A moment hierarchy for spins 1/2 on a polyhedron of 16 triangles and 8 quadrilaterals

All 18 sites have spin s = 1/2. H = Σ J Sᵢ·Sⱼ over 40 bonds:
J = 1 on the path 1–2–…–18, 1–3, 1–7, 2–4, 2–6, 3–8, 5–8, 5–9, 6–9, 6–15, 6–17, 7–17, 8–17, 8–18, 9–15, 9–18, 10–15, 10–18, 11–14, 12–14, 12–18, 13–16, 15–17, 16–18
It has 262,144 states and 8 site symmetries. Enclose its ground-state energy E₀.

Bounds are rounded outwards (lower ones down, upper ones up). Gaps and percentages come from the printed bounds.

Luttinger–Tisza. As a matrix, J + diag(μ) ⪰ 0 for μ = 2.98 on {1,4,11,13}, 1.98 on {2,3,12,14}, 2.77 on {5,7,10,16}, 4.3 on {6,8,15,18} and 1.71 on {9,17}. Then H + ½Σ μSᵢ² is a sum of squares, and E₀ ≥ −½Σ μ s(s+1) = −½(4×2.98×0.75 + 4×1.98×0.75 + 4×2.77×0.75 + 4×4.3×0.75 + 2×1.71×0.75) ≥ −19.328. With s² instead, unentangled states have ⟨H⟩ ≥ −6.443.

Or split H into solvable pieces and their symmetry images, and add up the minima. S(A) sums the spins on the sites A:
  0.5 S(1,6)·S(2,7) ≥ −0.5×1×(1 + 1) = −1 [8 images]
  0.25 S(1,2,3)² ≥ 0.25×(1/2)×(3/2) = 0.1875; likewise S(2,3,4)², S(11,12,14)² and S(12,13,14)²
  0.25 S(5,6,9)² ≥ 0.25×(1/2)×(3/2) = 0.1875 [8 images]
  0.25 S(6,9,15)² ≥ 0.25×(1/2)×(3/2) = 0.1875; likewise S(6,15,17)², S(8,9,18)² and S(8,17,18)²
Pairs in several pieces get their full J: 2×0.5 = 1 on 1–2, 1–7, 2–3, 2–6, 5–6, 5–9, 6–9, 6–15 (and pairs equivalent by symmetry). Subtract the squares' s(s+1) terms, 12×0.75 = 9. So E₀ ≥ −8×1 + 4×0.1875 + 8×0.1875 + 4×0.1875 − 9 = −14. Luttinger–Tisza's optimum would make 0.5 S(1,6)·S(2,7) ≈ −1.45, below its minimum.

From above, couple spins of sizes a and b to c (a ⊗ b → c), step by step. In a coupled state Sᵢ acts as gᵢS(A) (projection theorem), with g = 1 at first. Joining A to B adds the energy K times the product S(A)·S(B), where K = Σ J gᵢgⱼ over the bonds between them:
  Align S(1,4,8) to 3/2: g = 1/3.
  Align S(2,5,7) to 3/2: g = 1/3.
  Align S(9,17) to 1: g = 1/2.
  Align S(10,12,14) to 3/2: g = 1/3, inner bonds 1×0.25 = 0.25.
  Align S(15,18) to 1: g = 1/2.
  S(10,12,14) with S₁₁, 3/2 ⊗ 1/2 → 1: product (2 − 3.75 − 0.75)/2 = −1.25, K = 3×1×(1/3) = 1, energy −1.25; g scales by (3.75 − 1.25)/2 = 5/4 and −1/4.
  S(1,4,8) with S₃, 3/2 ⊗ 1/2 → 1: product (2 − 3.75 − 0.75)/2 = −1.25, K = 3×1×(1/3) = 1, energy −1.25; g scales by (3.75 − 1.25)/2 = 5/4 and −1/4.
  S(10,11,12,14) with S₁₆, 1 ⊗ 1/2 → 3/2: product (3.75 − 2 − 0.75)/2 = 0.5, K = 0, energy 0; g scales by (2 + 0.5)/3.75 = 2/3 and 1/3.
  S(10,11,12,14,16) with S₁₃, 3/2 ⊗ 1/2 → 1: product (2 − 3.75 − 0.75)/2 = −1.25, K = 2×1×(5/18) + 1×(1/3) = 8/9, energy −10/9; g scales by (3.75 − 1.25)/2 = 5/4 and −1/4.
  S(9,17) with S(10…14,16), 1 ⊗ 1 → 2: product (6 − 2 − 2)/2 = 1, K = 1×(25/72)×(1/2) + 1×(5/12)×(1/2) = 55/144, energy 55/144; g scales by 1/2 and 1/2.
  S(2,5,7) with S₆, 3/2 ⊗ 1/2 → 1: product (2 − 3.75 − 0.75)/2 = −1.25, K = 3×1×(1/3) = 1, energy −1.25; g scales by (3.75 − 1.25)/2 = 5/4 and −1/4.
  S(1,3,4,8) with S(2,5,6,7), 1 ⊗ 1 → 0: product (0 − 2 − 2)/2 = −2, K = 6×1×(5/12)×(5/12) + 1×(−1/4)×(5/12) = 0.9375, energy −1.875.
  S(9…14,16,17) with S(15,18), 2 ⊗ 1 → 1: product (2 − 6 − 2)/2 = −3, K = 4×1×(1/4)×(1/2) + 4×1×(25/144)×(1/2) + 2×1×(5/24)×(1/2) = 19/18, energy −19/6.
So E₀ ≤ 0.25 − 3×1.25 − 10/9 + 55/144 − 1.875 − 19/6 = −445/48, with S = 1 carried by S(9…18).

Matrix-product states of spin 0 keeping 10, 30 and 100 multiplets (1 s) certify E₀ ≤ −10.058, −10.065 and −10.065. From below, minimize ⟨H⟩ over moments that obey ⟨O†O⟩ ≥ 0 for O in a growing span of operators, and two commutator conditions that any ground state meets. Quadratics are Sᵢ·Sⱼ, Sᵢ×Sⱼ and the symmetric traceless tensors SᵢᵃSⱼᵇ. Gaps are relative to the best trial energy, −10.065:
  the identity and the 18 spins, which is Luttinger–Tisza with the best μ (35 moments, <0.1 s): E₀ ≥ −19.326, gap 92%
  + quadratics on the 40 bonds (312 moments, 0.2 s): E₀ ≥ −10.846, gap 7.8%
  + quadratics on 99 pairs within distance 2 (1087 moments, 2 s): E₀ ≥ −10.491, gap 4.2%
  + quadratics on all 153 pairs (1397 moments, 4 s): E₀ ≥ −10.421, gap 3.5%
  + ⟨[H, Sᵢ·Sⱼ×Sₖ]⟩ = 0 (1397 moments, 4 s): E₀ ≥ −10.397, gap 3.3%
  + ⟨[O†, [H, O]]⟩ ≥ 0 (1397 moments, 19 s): E₀ ≥ −10.367, gap 3.0%
So −0.5760 ≤ E₀/18 ≤ −0.5591. Entanglement gains at least −6.443 + 10.065 = 3.622, and the enclosure's width, 0.302, is 8.3% of that.

The quadratics gain 8.905 in reaching −10.421. That bound falls to −10.652 (3% of the gain lost) without Sᵢ·Sⱼ, falls to −10.560 (2% of the gain lost) without Sᵢ×Sⱼ and falls to −10.431 (under 1% of the gain lost) without the tensors.

Uncertified mean ⟨Sᵢ·Sⱼ⟩ in the last relaxation (trial state in brackets), for 48 of the 153 pairs:
  distance 1: −0.379 (−0.397) on 8 pairs like 1–2, −0.420 (−0.393) on 4 pairs like 1–7, 0.175 (0.223) on 2 pairs like 2–3, −0.383 (−0.334) on 4 pairs like 2–6, −0.296 (−0.291) on 8 pairs like 5–6, −0.102 (−0.047) on 4 pairs like 5–9, −0.181 (−0.209) on 8 pairs like 6–9
  distance 2: 0.203 (0.219) on 2 pairs like 1–4
  distance 3: −0.174 (−0.199) on 4 pairs like 1–5
  distance 4: 0.100 (0.132) on 4 pairs like 1–10
The pieces' gap of 39% arises as the trial state's unrounded correlations give 0.5 S(1,6)·S(2,7) ≈ −0.71 against −1, 0.25 S(1,2,3)² ≈ 0.28 against 0.1875, 0.25 S(5,6,9)² ≈ 0.29 against 0.1875 and 0.25 S(6,9,15)² ≈ 0.29 against 0.1875.

With ⟨H⟩ at most the trial energy, quadratics and commutators certify that in any ground state ⟨Sᵢ·Sⱼ⟩, averaged over the 2 pairs like 2–3, is in [−0.16, 0.243], which leaves its sign open. Likewise S(S+1) ≤ 2.9, so the total spin is at most 1.